The monomer–dimer gas on a three-dimensional net with coordination 3, 5 and 8

The infinite net has sites A, B and C in each cell (r₁,r₂,r₃). The bonds are A–A(0,0,1), A–B, A–B(0,−1,0), A–B(0,0,−1), A–B(0,−1,−1), A–C, A–C(0,−1,−1), B–C(−1,0,0) and their translates, where a bare letter means cell 0. Dimers cover bonds, no two sharing a site, with activity z = 1/2. Bound the pressure p = lim (ln Z)/N per site.

Bounds are rounded outwards (lower ones down, upper ones up). Gaps and percentages come from the printed numbers.

By Heilmann–Lieb the matching polynomial's roots are real, with squares x ≤ 4(8 − 1) = 28. So p is the mean of g(x) = ½ ln(1 + (1/2)x), whose derivatives alternate in sign. By Godsil, ⟨xᵏ⟩ counts closed walks of length 2k on the tree of self-avoiding paths.

From A, the paths of 1, 2, … steps number 8, 34, 160, 734, 3304, and the closed walks of 2, 4, … steps 8, 8² + 2×7 + 4×4 + 2×2 = 98, 8³ + 2×8×34 + 2×7² + 4×4² + 2×2² + 160 = 1386, then 21140 and 337742.
From B, the paths of 1, 2, … steps number 5, 30, 130, 594, 2744, and the closed walks of 2, 4, … steps 5, 5² + 4×7 + 2 = 55, 5³ + 2×5×30 + 4×7² + 2² + 130 = 755, then 11391 and 181147.
From C, the paths of 1, 2, … steps number 3, 18, 92, 412, 1870, and the closed walks of 2, 4, … steps 3, 3² + 2×7 + 4 = 27, 3³ + 2×3×18 + 2×7² + 4² + 92 = 341, then 4937 and 76717.
With two rings of 3 bonds per cell, the mean first departs from that on the tree of all non-reversing paths at k = 3: 2494/3 − 6×2/3 = 2482/3.

For k = 0, 1, …, the moments mₖ = ⟨xᵏ⟩ begin 1, 16/3, 60, 2482/3, 37468/3, 595606/3, 3264050, 54954826. The means of (28 − x)xᵏ begin 68/3, 268/3, 2558/3, 10676, 151166, 6884818/3.

A Gauss, Radau or Lobatto rule replaces the spectrum by a few weighted nodes with the same moments up to order K, fixing none, one or both ends of x's range as nodes. The others are the roots of a polynomial that is orthogonal under the weight which vanishes at those ends. The rule integrates a Hermite interpolant of g, whose remainder has one sign, so rules with a node at 0 give lower bounds and the others upper bounds.
K = 1: Lobatto gives (17/21) g(0) + (4/21) g(28), so p ≥ 0.257.
   Gauss gives g(16/3), so p ≤ 0.650.
K = 2: Radau gives (71/135) g(0) + (64/135) g(45/4), so p ≥ 0.448.
   Radau gives 0.9421 g(67/17) + (71/1227) g(28) ≈ 0.5129 + 0.0784, so p ≤ 0.592.
K = 3: Lobatto gives 0.4753 g(0) + 0.5071 g(1279/134) + 0.01760 g(28) ≈ 0 + 0.4445 + 0.0238, so p ≥ 0.468.
   Gauss, from the roots of 142x² − 2283x + 3656, gives 0.71695 g(1.8038) + 0.28305 g(14.274) ≈ 0.2304 + 0.2967, so p ≤ 0.528.
K = 4: Radau, from the roots of 1828x² − 38182x + 145979, gives 0.3564 g(0) + 0.45027 g(5.039) + 0.19336 g(15.85) ≈ 0 + 0.2833 + 0.2116, so p ≥ 0.494.
   Radau, from the roots of 5106x² − 74618x + 102007, gives 0.67737 g(1.527) + 0.31747 g(13.09) + 0.0051614 g(28) ≈ 0.192 + 0.321 + 0.007, so p ≤ 0.520.
K = 5: Lobatto, from the roots of 102007x² − 1980492x + 6712755, gives 0.33098 g(0) + 0.44530 g(4.376) + 0.22216 g(15.04) + 0.0015616 g(28) ≈ 0 + 0.258 + 0.238 + 0.002, so p ≥ 0.498.
   Gauss, from the roots of 31213x³ − 811080x² + 5050901x − 4096894, gives 0.5603 g(0.9511) + 0.3012 g(8.197) + 0.1385 g(16.84) ≈ 0.1090 + 0.2453 + 0.1553, so p ≤ 0.510.

Gaps are relative to the last row's midpoint, p ≈ 0.505, and K = 9 is skipped.
K | p ≥ | p ≤ | gap/p
6 | 0.5031 | 0.5083 | 1.0%
7 | 0.5038 | 0.5063 | 0.50%
8 | 0.5048 | 0.5061 | 0.26%
10 | 0.50526 | 0.50553 | 0.053%
11 | 0.50529 | 0.50543 | 0.028%
These rules and 11 exact moments took 3 s. The Mayer series begins 4/3 − 15/4 + 1241/72 − 9367/96 ≈ −82.75, with growing terms. At K = 8, knowing only x ≤ 56 gives p ≤ 0.5062, and having no ceiling p ≤ 0.5063, which multiply the gap by 1.1 and 1.2.

The covered share of the sites is ρ = ⟨zx/(1 + zx)⟩. Its derivatives in x alternate too, and the rules without the top node are Padé approximants. These are the first few.
ρ ≤ 16z/(3 + 16z) ≤ 0.7273
ρ ≥ 64z/(12 + 135z) ≥ 0.4025
ρ ≤ (2272z + 10968z²)/(426 + 6849z + 10968z²) ≤ 0.5883
ρ ≥ (29248z + 281872z²)/(5484 + 114546z + 437937z²) ≥ 0.4940
ρ ≤ (499408z + 7358940z² + 12290682z³)/(93639 + 2433240z + 15152703z² + 12290682z³) ≤ 0.5465
K = 11 gives 0.52931 ≤ ρ ≤ 0.53029. The Bethe approximation, which ignores rings, gives p ≈ 0.50563, and that lies 0.040% of p above the upper bound.